Which of P, Q, G, T1 and T2 are needed: 6 electrons in 5 orbitals of glyoxylic acid with its O5–H7 bond stretched to 1.70 Å

Glyoxylic acid (C₂H₂O₃, SMILES O=CC(=O)O, with its heavy atoms numbered from the left), with its O5–H7 bond stretched from 0.97 to 1.70 Å. Bond lengths in Å: C3–O4 1.20. We keep 6 electrons in 5 delocalized RHF/6-31G* orbitals, named by their main parts, and freeze the other 32. Filled in the mean field: 1 = p(O5) + π(C3–O4), 2 = σ(O5–H7), 3 = p(O5) − π(C3–O4). Empty: 4 = σ*(O5–H7), 5 = π*(C3–O4).

H = Σ h_pq E_pq + ½ Σ (pq|rs)(E_pq E_rs − δ_qr E_ps), where E_pq = a_p†a_q + b_p†b_q, and a and b annihilate up and down electrons. Our bounds are for this finite model, defined by these rounded integrals, with h_pq = h_qp, (pq|rs) = (qp|rs) = (rs|pq) and all others zero. All energies are in millihartree.
h11 = −2624, h22 = −2761, h33 = −2444, h44 = −2098, h55 = −1949, h13 = −339, h15 = 89, h24 = −509, h35 = 177
(11|11) = 470, (11|22) = 409, (11|33) = 456, (11|44) = 329, (11|55) = 447, (22|22) = 602, (22|33) = 381, (22|44) = 519, (22|55) = 310, (33|33) = 491, (33|44) = 312, (33|55) = 439, (44|44) = 568, (44|55) = 259, (55|55) = 547
(12|12) = 17, (13|13) = 191, (14|14) = 7, (15|15) = 93, (23|23) = 15, (24|24) = 179, (25|25) = 4, (34|34) = 7, (35|35) = 104, (45|45) = 2
(11|13) = 54, (11|15) = −11, (11|24) = 113, (11|35) = −32, (22|13) = 150, (22|15) = −40, (22|24) = 103, (22|35) = −81, (33|15) = −60, (33|24) = 99, (33|35) = 26, (44|13) = 105, (44|15) = −31, (44|24) = −27, (44|35) = −55, (55|13) = −63, (55|15) = 49, (55|24) = 66, (55|35) = 14
(12|14) = 10, (12|23) = 16, (12|25) = −7, (12|34) = 10, (12|45) = −5, (13|15) = −16, (13|24) = 79, (13|35) = −115, (14|23) = 9, (14|25) = −4, (14|34) = 7, (14|45) = −4, (15|24) = −20, (15|35) = −38, (23|25) = −7, (23|34) = 9, (23|45) = −5, (24|35) = −45, (25|34) = −5, (25|45) = 2, (34|45) = −4

We want the energy E of the lowest singlet to within 0.3. In which order should the standard conditions be added, and which make others redundant? The variational 2-RDM (two-electron reduced density matrix) lower bound, or bootstrap, is a semidefinite program. Its unknowns are the one- and two-body moments (expectation values), and it minimizes ⟨H⟩ under conditions that the true state meets. The moments that it finds, the minimizer, need not be those of any state. They can be taken real, and averaged over spin rotations and the changes of orbitals' signs that leave H unchanged. They obey the sum rules ⟨N⟩ = 6, ⟨E_pq N⟩ = 6⟨E_pq⟩ and ⟨S²⟩ = 0, with ⟨b_p†a_q S₊⟩ = 0 since S₊ = Σ a_p†b_p annihilates a singlet. The usual conditions are ⟨O†O⟩ ≥ 0 for every O that removes two electrons (the P condition), adds two (Q) or moves one (G), and each splits into a singlet and a triplet block by the spin of O. We start with P alone. We leave aside doublet T2, which is by far the largest block. At each step we try several further conditions, and keep the cheapest that meets the target, or else the cheapest that gains at least nine tenths as much as the best.

For orbital 1, say, α1 = a1†a1, β1 = b1†b1, α1′ = 1 − α1, n1 = E11, m1 = 2 − n1, S1 is its spin, and z1 and d1 project on zero and double occupation. A configuration lists the number of electrons in each orbital. The upper bound comes from a trial state, here the lowest singlet eigenvector, at −9629.898. Its main configurations, with their weights rounded down, are 22200 90.7%, 20220 5.4%, 22002 1.0%, 21210 0.73%, 02202 0.53%, 12102 0.50%. Numbers are computed in floating point unless they are called proved. Proved bounds are rounded outwards. Unproved energies and gains can be off by 1 in their last digit, as we round them so that they add up. Working uses the printed numbers, an expectation value given without working uses the unrounded moments, and a 0 may be a small number rounded.

Step 1. P alone gives −11880.961, which leaves a gap of 2251.063. We show a few of the moments, rounded, in units of 10⁻³. We mostly pick ones that differ a lot from the trial state's, or that a test below depends on.
moment | meaning | trial state | minimizer
z2 | σ(O5–H7) empty | 56 | −1330
z3 | orbital 3 empty | 11 | −609
m1m3 | holes in orbital 1 times holes in orbital 3 | 6 | −1705
m2m3 | holes in σ(O5–H7) times holes in orbital 3 | 11 | 2317
S2·S3 | spin correlation of σ(O5–H7) and orbital 3 | −1 | −929
E31 | an electron from orbital 1 to orbital 3 | 19 | −1414
E31E42 | electrons from orbital 1 to orbital 3 and from σ(O5–H7) to σ*(O5–H7) | −3 | −3013
Against the trial state, the minimizer changes the terms of H that move no electrons by −286.79. Among the others, it saves most on moving an electron from orbital 1 to orbital 3 (−978.33), then two electrons from orbital 1 and σ(O5–H7) to orbital 3 and σ*(O5–H7) (−464.73), then two electrons from σ(O5–H7) and orbital 3 to orbital 1 and σ*(O5–H7) (−437.50).

To find the numbered tests, we scan thousands of simple inequalities at the minimizer, and pick a few that it breaks, favouring short ones with a large estimated gain.

(1) This tests the amplitude for moving two electrons from orbital 1 and σ(O5–H7) to orbital 3 and σ*(O5–H7) with the G operators u = b1†a4 and v = b3†a2.
⟨u†u⟩ = ⟨β1′α4⟩ = −58, which is already impossible
⟨v†v⟩ = ⟨α2β3′⟩ = ⟨β3′ − α2′β3′⟩ = 195 − 889 = −694, which is already impossible
⟨u†v⟩ = ⟨−a4†b3†b1a2⟩ = 904
For O = u − v, ⟨O†O⟩ = −58 + (−694) − 2(904) = −2560, which is impossible. The trial state gives 13.7.

(2) This tests the amplitude for moving an electron from orbital 1 to orbital 3 with the Q operators u = a1†b3†, v = b1†a3† and w = a3†b3†.
⟨u†u⟩ = ⟨α1′β3′⟩ = −426, which is already impossible
⟨v†v⟩ = ⟨β1′α3′⟩ = −426, which is already impossible
⟨w†w⟩ = ⟨α3′β3′⟩ = −609, which is already impossible
⟨u†v⟩ = ⟨−a1†b3†b1a3⟩ = 0
⟨u†w⟩ = ⟨−a3†a1β3′⟩ = 707
⟨v†w⟩ = ⟨b3†b1α3′⟩ = −707
For O = u − v − w, ⟨O†O⟩ = −426 + (−426) + (−609) − 2(0) − 2(707) + 2(−707) = −4289, which is impossible. The trial state gives 45.

Erdahl's T1 condition is ⟨O†O + OO†⟩ ≥ 0 for any sum O of products of three annihilators. The three-body terms cancel. T2 is like T1, but for products of a creator followed by two annihilators. Doublet or quartet limits O to that spin.
A condition's cost is its number of Lagrange multipliers: one for an equation or inequality, and r(r + 1)/2 for each spin block with r rows, which makes 1000 for P, Q and G. Its least eigenvalue is that of its matrix at the current minimizer, in the moments' units, with a row for each distinct product of operators. Its gain is the rise in the bound when we add it and solve again.
condition | cost | least eigenvalue | gain
singlet Q | 120 | −1999 | 1786.783
triplet Q | 55 | −500 | 1130.624
singlet G | 325 | −5999 | 2222.661
triplet G | 325 | −2999 | 1735.179
doublet T1 | 820 | −2000 | 2181.349
quartet T1 | 55 | −500 | 1130.624
quartet T2 | 1275 | −2999 | 2212.089
We keep singlet G, and the gap falls to 28.402.

Step 2.
moment | meaning | trial state | minimizer
m2 | holes in σ(O5–H7) | 126 | 88
m3 | holes in orbital 3 | 35 | 128
z3 | orbital 3 empty | 11 | 116
S2·S4 | spin correlation of σ(O5–H7) and σ*(O5–H7) | −10 | −37
E42² | a pair from σ(O5–H7) to σ*(O5–H7) | −456 | −563
With K = n4 + n5 electrons excited, ⟨K(K − 1)⟩/⟨K⟩ would be 1 for double excitations alone. It is 1.03 in the trial state and 1.99 in the minimizer, whose excitations come in larger bunches.

(3) This tests the spins and occupations of σ(O5–H7) and σ*(O5–H7) with the Q operators u = a2†b4† and v = b2†a4†.
⟨u†u⟩ = ⟨α2′β4′⟩ = ⟨α2′ − α2′β4⟩ = 44 − 54 = −10, which is already impossible
⟨v†v⟩ = ⟨β2′α4′⟩ = ⟨β2′ − β2′α4⟩ = 44 − 54 = −10, which is already impossible
⟨u†v⟩ = ⟨−a2†b4†b2a4⟩ = −25
For O = u + v, ⟨O†O⟩ = −10 + (−10) + 2(−25) = −70, which is impossible. The trial state gives 0.3.

(4) This tests the spins and occupations of σ(O5–H7) and σ*(O5–H7) with the G operators u = α2′, v = α4 and w = α3′.
⟨u†u⟩ = ⟨α2′⟩ = 44
⟨v†v⟩ = ⟨α4⟩ = 90
⟨w†w⟩ = ⟨α3′⟩ = 64
⟨u†v⟩ = ⟨α2′α4⟩ = 78
⟨u†w⟩ = ⟨α2′α3′⟩ = 21
⟨v†w⟩ = ⟨α3′α4⟩ = 31
For O = 4u − 3v + w, ⟨O†O⟩ = 16(44) + 9(90) + 64 − 24(78) + 8(21) − 6(31) = −312, which is impossible. The trial state gives 88.

condition | cost | least eigenvalue | gain
singlet Q | 120 | −94 | 17.316
triplet Q | 55 | −35 | 10.277
triplet G | 325 | −86 | 16.088
doublet T1 | 820 | −101 | 19.650
quartet T1 | 55 | −35 | 10.277
quartet T2 | 1275 | −108 | 25.457
We keep quartet T2, and the gap falls to 2.945.

Step 3. The unit is now 10⁻⁴.
moment | meaning | trial state | minimizer
m3 | holes in orbital 3 | 348 | 639
n4 | electrons in σ*(O5–H7) | 1261 | 1533
z2 | σ(O5–H7) empty | 562 | 480
S3·S4 | spin correlation of orbital 3 and σ*(O5–H7) | 8 | −91
E51² | a pair from orbital 1 to π*(C3–O4) | −1488 | −1799

(5) This tests the amplitude for moving a pair from σ(O5–H7) to σ*(O5–H7) with the Q operators u = a2†b2† and v = a4†b4†.
⟨u†u⟩ = ⟨α2′β2′⟩ = 480
⟨v†v⟩ = ⟨α4′β4′⟩ = ⟨1 − α4 − β4 + α4β4⟩ = 10000 − 767 − 767 + 585 = 9051
⟨u†v⟩ = ⟨a4†b4†b2a2⟩ = −2240
For O = 4u + v, ⟨O†O⟩ = 16(480) + 9051 + 8(−2240) = −1189, which is impossible. The trial state gives 71.

(6) X = n4 − m2, the electrons in σ(O5–H7) and σ*(O5–H7) less 2, takes integer values, so X² ≥ X.
⟨X⟩ = ⟨n4 − m2⟩ = 1533 − 1208 = 325
⟨X²⟩ = ⟨m2 + n4 + 2 z2 + 2 d4 − 2 m2n4⟩ = 1208 + 1533 + 2(480) + 2(585) − 2(2320) = 231
⟨½X(X − 1)⟩ = ½(231) − ½(325) = −47, which is impossible. The trial state gives 1.4.

condition | cost | least eigenvalue | gain
singlet Q | 120 | −75 | 1.758
triplet Q | 55 | −20 | 0.357
triplet G | 325 | −36 | 0.368
doublet T1 | 820 | −46 | 1.022
quartet T1 | 55 | −20 | 0.357
The last addition has cut the gain of triplet G from 16.088 to 0.368. We keep singlet Q, and the gap falls to 1.187.

Step 4. The unit is now 10⁻⁵.
moment | meaning | trial state | minimizer
m2n4 | holes in σ(O5–H7) times electrons in σ*(O5–H7) | 23814 | 24175
m3n4 | holes in orbital 3 times electrons in σ*(O5–H7) | 1091 | 2365
n4n5 | electrons in σ*(O5–H7) times electrons in π*(C3–O4) | 1392 | 3059
E51² | a pair from orbital 1 to π*(C3–O4) | −14882 | −16183
E42n4 | an electron from σ(O5–H7) to σ*(O5–H7), times electrons in σ*(O5–H7) | 3196 | 3355
Against the trial state, the minimizer changes the terms of H that move no electrons by +2.34. Among the others, it saves most on moving a pair from orbital 1 to π*(C3–O4) (−1.21), then two electrons from σ(O5–H7) and orbital 3 to σ*(O5–H7) and π*(C3–O4) (−0.96), then a pair from orbital 3 to π*(C3–O4) (−0.82).

(7) This tests the amplitude for moving an electron from σ(O5–H7) to σ*(O5–H7) with the T1 operators u = a2a4b4 and v = a2b2a4, writing (u,v) for ⟨u†v + vu†⟩.
(u,u) = ⟨α2α4β4 + α2′α4′β4′⟩ = ⟨α2′ − α2′α4 − α2′β4 + α4β4⟩ = 6323 − 6359 − 5729 + 5732 = −33, which is already impossible
(v,v) = ⟨α2β2α4 + α2′β2′α4′⟩ = ⟨α4 + α2′β2′ − α2′α4 − β2′α4⟩ = 6632 + 5625 − 6359 − 5729 = 169
(u,v) = ⟨b4†b2α2′ − b4†b2α4⟩ = 1587 − 1677 = −90
For O = 2u + v, (O,O) = 4(−33) + 169 + 4(−90) = −323, which is impossible. The trial state gives 69.

(8) X = α4 + β4 − α2′ takes integer values, so X(X − 1) ≥ 0.
⟨½X(X − 1)⟩ = ⟨α2′ − α2′α4 − α2′β4 + α4β4⟩ = 6323 − 6359 − 5729 + 5732 = −33, which is impossible. The trial state gives 13.8.

condition | cost | least eigenvalue | gain
triplet Q | 55 | −37 | 0.136
triplet G | 325 | 0 | 0.000
doublet T1 | 820 | −110 | 0.495
quartet T1 | 55 | −37 | 0.136
We keep doublet T1, and the gap falls to 0.692.

Step 5.
moment | meaning | trial state | minimizer
m1n4 | holes in orbital 1 times electrons in σ*(O5–H7) | 355 | 1141
m2n4 | holes in σ(O5–H7) times electrons in σ*(O5–H7) | 23814 | 24093
m3n5 | holes in orbital 3 times electrons in π*(C3–O4) | 6221 | 6411
n4n5 | electrons in σ*(O5–H7) times electrons in π*(C3–O4) | 1392 | 2518
E42E53 | electrons from σ(O5–H7) to σ*(O5–H7) and from orbital 3 to π*(C3–O4) | 12462 | 13352

(9) This tests the amplitude for moving two electrons from σ(O5–H7) and σ*(O5–H7) to orbital 3 and π*(C3–O4) with the Q operators u = b2†b4†, v = b1†b5† and w = b3†b5†.
⟨u†u⟩ = ⟨β2′β4′⟩ = ⟨β2′ − β2′β4⟩ = 6336 − 6341 = −5, which is already impossible
⟨v†v⟩ = ⟨β1′β5′⟩ = ⟨β1′ − β1′β5⟩ = 1029 − 990 = 39
⟨w†w⟩ = ⟨β3′β5′⟩ = ⟨β3′ − β3′β5⟩ = 1865 − 1780 = 85
⟨u†v⟩ = ⟨b1†b5†b4b2⟩ = 10
⟨u†w⟩ = ⟨b3†b5†b4b2⟩ = 15
⟨v†w⟩ = ⟨−b3†b1 + b3†b1β5⟩ = −919 + 928 = 9
For O = 5u − v − w, ⟨O†O⟩ = 25(−5) + 39 + 85 − 10(10) − 10(15) + 2(9) = −233, which is impossible. The trial state gives 175.

condition | cost | least eigenvalue | gain
triplet Q | 55 | −21 | 0.045
triplet G | 325 | −12 | 0.006
quartet T1 | 55 | −21 | 0.045
We keep triplet Q, and the gap falls to 0.647.

We stop here, at our limit of five steps.

The bound falls short of the target.

T2′ extends T2 by letting each of its two squares add its own single annihilators, on any of the same orbitals, to O.
We are left with singlet P, triplet P, singlet G, quartet T2, singlet Q, doublet T1 and triplet Q, which cost 2770 and leave 0.647. For comparison, P, Q and G leave 3.127, and all nine blocks leave 0.645. Adding all of T2′ to those, at a cost of 10455, would leave 0.024.

For the conditions that we kept, the Lagrange multipliers write H as a constant plus terms with nonnegative expectation values (a sum-of-squares certificate, too long to print). Rounding them and the trial state, checking in exact arithmetic and rounding the result outwards proves −9630.545 ≤ E ≤ −9629.897.
Evaluating the certificate in the trial state shows where the remaining gap is, rounded so as to add up: 0.008 in singlet P, 0.381 in singlet G, 0.111 in quartet T2, 0.044 in singlet Q, 0.047 in doublet T1 and 0.056 in triplet Q. The other condition has under 0.001.